Weighted cluster bounds for the Hubbard model on the Lieb lattice at n = 1

Spin-½ electrons move on an infinite two-dimensional lattice with sites A, B and C in each cell. Each cell's bonds, with the far end's cell offset in brackets, are A–B, A–C, B–A(1,0), C–A(0,1). Coordination numbers are 4 for A, and 2 for B and C.

  H = −Σ_bonds t T_ij + Σ_sites (U/2) q_i²,

with T_ij = Σ_σ (c†_iσ c_jσ + h.c.) and q_i = n_i − 1. Here t = 1 and U = 12. There is n = 1 electron per site, and e is the ground-state energy per site. How well do clusters of 2 to 8 sites, and stars, bound e from below?

Bounds are rounded outwards (lower ones down, upper ones up), and levels are rounded down unless marked “about”. Unless stated otherwise, gaps and percentages come from the printed numbers.

Single bonds. Sharing each site's terms equally among its bonds writes H as a sum of two-site operators h.
  4 per cell (1 = A, 2 = B): h = −T_12 + 1.5 q_1² + 3 q_2². Its covalent and even ionic singlets form [[0, −2], [−2, 4.5]]. With N = 0 to 4 electrons the lowest levels are 4.5, 1, 2.25 − 0.25√145 ≥ −0.7604, 1 and 4.5.
The minima add, so e ≥ 4 × (−0.7604)/3 ≥ −1.0139.

Stars. Give each site its own terms and half of each of its bonds. Its neighbours then enter through a single orbital 2, with hopping ½√(Σt²).
  A: Σt² = 4 × 1², so h = −T_12 + 6 q_1², with lowest levels 6, 3 − √10 ≥ −0.1623, 3 − √13 ≥ −0.6056, 3 − √10 ≥ −0.1623 and 6 for N = 0 to 4.
  B and C: Σt² = 2 × 1², so h = −√0.5 T_12 + 6 q_1², with lowest levels 6, 3 − 0.5√38 ≥ −0.0823, 3 − √11 ≥ −0.3167, 3 − 0.5√38 ≥ −0.0823 and 6 for N = 0 to 4.
So e ≥ [−0.6056 + 2 × (−0.3167)]/3 = −0.4130.

Upper bounds come from trial states. Uncorrelated sites, filled at random so as to minimize just the on-site terms, have energy 0. A Hartree–Fock state (local spins up to 0.49, a net spin of 0.17 per site) gives e ≤ −0.2191. Separate strips holding 15/16 of the bonds, in matrix-product states of bond dimension 120, give e ≤ −0.2466. A gap is the distance from a lower bound to −0.2466, relative to the energy 0.2466 gained over the uncorrelated sites.

Anderson's clusters. Averaging a ground state over the lattice's symmetries keeps its energy and gives equivalent terms equal means. The equivalent sites are B ~ C. So if a cluster operator h has the same total coefficient, for each type of term, as one cell of H, then 3e = ⟨h⟩, which is at least the lowest level λ of h over all sectors of particle number and Sᶻ. Particle–hole symmetry makes a chemical potential unnecessary. A cluster's means refer to the lowest state of h, or to a mixture if there are several. The table gives the lower bound on e when each total is shared equally, and when the shares are optimized. Sites are named by position, so B10 is site B of cell (1,0).
row | sites | shape | bonds | largest sector | equal weights | optimized | gap | seconds
(a) | A00 B00 C00 | path | 2 | 9 | −0.6045 | −0.6045 | 145% | <0.1
(b) | A00 B00 A10 | path | 2 | 9 | −0.5165 | −0.5165 | 109% | <0.1
(c) | B01 C10 A11 B11 | star | 3 | 36 | −0.4480 | −0.4480 | 82% | <0.1
(d) | A00 B00 C00 A01 | path | 3 | 36 | −0.5781 | −0.4502 | 83% | 0.1
(e) | B01 C10 A11 B11 C11 | star | 4 | 100 | −0.3610 | −0.3610 | 46% | <0.1
(f) | A01 B01 C10 A11 B11 C11 | tree | 5 | 400 | −0.4452 | −0.3100 | 26% | 0.3
(g) | B00 B01 A10 B10 C10 A11 B11 | tree | 6 | 1225 | −0.4115 | −0.3476 | 41% | 0.9
(h) | A01 B01 A10 C10 A11 B11 C11 | tree | 6 | 1225 | −0.4661 | −0.2965 | 20% | 1
(i) | A00 B00 C00 A01 B01 A10 C10 A11 | 8-ring | 8 | 4900 | −0.4012 | −0.4012 | 63% | 2
(j) | A01 B01 A10 C10 A11 B11 C11 A12 | tree | 7 | 4900 | −0.4644 | −0.2886 | 17% | 13
With equal weights (d), (f), (g), (h), (i) and (j) each lose to some smaller cluster. Optimized, (f) with 6 sites beats every equal-weight row. At equal size, optimized (j) beats (i) despite having fewer bonds.

Number the sites as listed, from 1. Row (d) has bonds 12 13 34. Its optimized weights round to
  h = −0.8 T_12 − 2 T_13 − 1.2 T_34 + 6.2 q_1² − 0.2 q_4² + 0.89 q_2² + 11.11 q_3².
With 0, 1, 2, … electrons the lowest levels are about 18.00, 6.07, −0.44, −1.343, −1.350, −1.343, −0.44, 6.07, 18.00. The proved minimum gives e ≥ −1.3504/3 ≥ −0.4502.

Row (f) has bonds 12 24 34 45 46. Its optimized weights round to
  h = −0.68 T_12 − 1.39 T_24 − 1.93(T_34 + T_45 + T_46)/3 − 0.09 q_1² + 6.09 q_4² + 9.58 q_2² + 2.42(q_3² + q_5² + q_6²)/3.
The levels are about 18.00, 7.88, 1.58, 0.56, −0.19, −0.928, −0.930, −0.928, −0.19, 0.56, 1.58, 7.88, 18.00. The proved minimum gives e ≥ −0.9300/3 = −0.3100.

Row (h) has bonds 12 25 34 45 56 57. In its certificate, h is the sum over rows of the coefficient times the average of the operators.
operators | equal share | mean at equal shares (uncertified) | optimized coefficient, rounded
T_ij, total −4:
  T_12, T_34 | 1/3 | 0.90 | −0.75
  T_25, T_45 | 1/3 | 0.43 | −2.06
  T_56, T_57 | 1/3 | 0.64 | −1.19
q_i² on A, total 6:
  q_1², q_3² | 2/3 | 0.06 | −0.09
  q_5² | 1/3 | 0.13 | 6.09
q_i² on B and C, total 12:
  q_2², q_4² | 1/2 | 0.08 | 10.88
  q_6², q_7² | 1/2 | 0.04 | 1.12
The levels are about 18.00, 10.67, 4.87, 0.31, −0.35, −0.878, −0.890, −0.889, −0.890, −0.878, −0.35, 0.31, 4.87, 10.67, 18.00. The proved minimum gives e ≥ −0.8899/3 ≥ −0.2967. A separate certificate, not shown, has less rounded coefficients, and its own minimum over all particle numbers gives −0.2965. Equal weights let ⟨T_12⟩ exceed ⟨T_25⟩ by 0.47, and the optimum brings both to about 0.44.

Reweighting (h) gains 0.1696, or 77% of its gap at equal weights. By the unrounded bounds of separate runs, reweighting only q_i² gives 49% of that gain and only T_ij gives 16%.

The gap 0.0499 of (h) splits among the terms of H by the difference of their uncertified means:
term | coefficient per site | mean in the bound | in the best trial state | part of the gap
T_ij | −4/3 | 0.4439 | 0.3581 | 0.1144
q_i² on A | 2 | 0.0753 | 0.0565 | −0.0376
q_i² on B and C | 4 | 0.0362 | 0.0295 | −0.0268
These approximate parts add up to 0.0500.

Result: −0.2886 ≤ e ≤ −0.2466, a gap of 17%. The lower bound comes from row (j), by a separate certificate that is not shown. The best mean-field energy found, −0.2191, is too high by 0.0275 to 0.0695.